Bounds on the addition energy of a seven-site cluster with 11 bonds in the Hubbard model

The seven sites have one orbital each, and the 11 bonds are 1–2–…–7, 1–3, 1–6, 2–6, 3–5 and 4–7. The Hamiltonian is H = −t Σ hᵢⱼ + U Σ nᵢ↑nᵢ↓, where hᵢⱼ = Σσ (c†ᵢσ cⱼσ + h.c.) hops along a bond. Here t = 1 and U = 4, so energies are in units of t.

E(N) is the lowest energy of this finite lattice model with N electrons and any spin. We bound Δ = E(6) + E(4) − 2E(5).

Bounds are rounded outwards (lower ones down, upper ones up). Differences and percentages come from the printed numbers.

The one-electron levels are −3.2508, −1.2668, −0.6847, 0.1807, 1, 1.6652 and 2.3565, so five free electrons leave an open shell, with one in the orbital at −0.6847. Site by site, the frontier orbital is (0.04, 0.04, 0.53, 0.12, 0.17, −0.54, −0.61) at −0.6847.

energy | N = 4 | N = 5 | N = 6 | second difference
free electrons | −9.0352 | −9.7199 | −10.4046 | 0.0000
least interaction energy | 0 | 0 | 0 | 0
best determinant found (upper bounds) | −6.856 | −6.718 | −5.737 | 0.843
Lanczos vector (upper bounds) | −7.435 | −7.498 | −6.756 | 0.805

The Lanczos vectors have spins 0, 1/2 and 0. To prove Δ > 0, lower bounds on E(4) and E(6) must add up to more than 2×(−7.498) = −14.996. For each N we minimize ⟨H⟩ over moments for which ⟨A†B⟩ is a positive semidefinite matrix and ⟨A†(Σnᵢ − N)⟩ = 0, averaging over the symmetry (1↔2), and verify the dual solution in interval arithmetic. For N = 5 every multiplet has a member with total Sᶻ = ½, so that is fixed too. At odd N, operators that lead to an impossible sector are set to annihilate the state. Rung 0 draws A and B from 1, cᵢσ, nᵢ, nᵢ↑nᵢ↓, cᵢ↑cᵢ↓ and the spins Sᵢ, and each later rung adds a family, all together with adjoints, spin-rotated images and i ↔ j.

rung | added | most moments | seconds | E(4) ≥ | E(5) ≥ | E(6) ≥ | Δ ≥ | Δ ≤
0 | – | 223 | 0.2 | −9.036 | −9.721 | −10.392 | −4.432 | 5.251
1 | nᵢ↓cᵢ↑ on the 7 sites | 317 | 0.1 | −8.135 | −8.085 | −7.485 | −0.624 | 1.979
2 | Sᶻᵢcⱼ↑ + S⁻ᵢcⱼ↓ on the 11 bonds | 887 | 0.6 | −7.677 | −7.694 | −7.021 | 0.298 | 1.197
3 | Sᶻᵢcₖ↑ + S⁻ᵢcₖ↓ on the 10 pairs i, k two bonds apart | 1687 | 3.6 | −7.527 | −7.596 | −6.888 | 0.581 | 1.001
4 | c†ᵢσ cⱼσ′ and cᵢσ cⱼσ′ on the 11 bonds | 2204 | 6.6 | −7.514 | −7.581 | −6.882 | 0.600 | 0.971
5 | c†ⱼ↓cᵢ↑cᵢ↓ on the 11 bonds | 3123 | 16 | −7.492 | −7.557 | −6.857 | 0.647 | 0.923
6 | nᵢcⱼ↑ on the 11 bonds | 4328 | 40 | −7.471 | −7.537 | −6.835 | 0.690 | 0.883

Rung 2 is the first to prove Δ > 0. By the last, five electrons are favoured over both 4 and 6 for every chemical potential between −7.498 + 7.471 = −0.027 and −6.835 + 7.498 = 0.663. The last brackets on the three energies are 0.036, 0.039 and 0.079 wide, which makes that on Δ 0.193 wide, or 24% of the trial states' |Δ|.

Rung 4 gives these bounds when it is told less about the sector.

rung 4 with | E(4) ≥ | E(5) ≥ | E(6) ≥ | Δ ≥ | Δ ≤
no condition on Sᶻ | −7.514 | −7.607 | −6.882 | 0.600 | 1.023
only ⟨Σnᵢ⟩ = N | −7.519 | −7.611 | −6.883 | 0.594 | 1.031

These are some of the last rung's uncertified moments, with the symmetry-averaged trial states' in brackets.

moment | N = 4 | N = 5 | N = 6
⟨n₁⟩ | 0.634 (0.669) | 0.706 (0.712) | 0.786 (0.784)
⟨n₃⟩ | 0.488 (0.443) | 0.702 (0.699) | 0.849 (0.845)
⟨n₄⟩ | 0.651 (0.671) | 0.768 (0.773) | 0.841 (0.834)
⟨n₅⟩ | 0.511 (0.538) | 0.707 (0.708) | 0.833 (0.825)
⟨n₆⟩ | 0.471 (0.432) | 0.683 (0.673) | 0.936 (0.942)
⟨n₇⟩ | 0.610 (0.577) | 0.729 (0.723) | 0.970 (0.987)
Σ⟨nᵢ↑nᵢ↓⟩ | 0.211 (0.235) | 0.330 (0.345) | 0.521 (0.553)

Around other electron numbers, rung 4 gives:

N | E(N) ≥ | E(N) ≤ | Δ ≥ | trial Δ | Δ ≤
2 | −6.090 | −6.089 | – | – | –
3 | −7.015 | −7.004 | 0.404 | 0.484 | 0.506
4 | −7.514 | −7.435 | 0.274 | 0.368 | 0.526
5 | −7.581 | −7.498 | 0.600 | 0.805 | 0.971
6 | −6.882 | −6.756 | 0.922 | 1.185 | 1.437
7 | −5.009 | −4.829 | 0.426 | 0.808 | 1.168
8 | −2.350 | −2.094 | 0.206 | 0.463 | 0.975
9 | 1.027 | 1.104 | – | – | –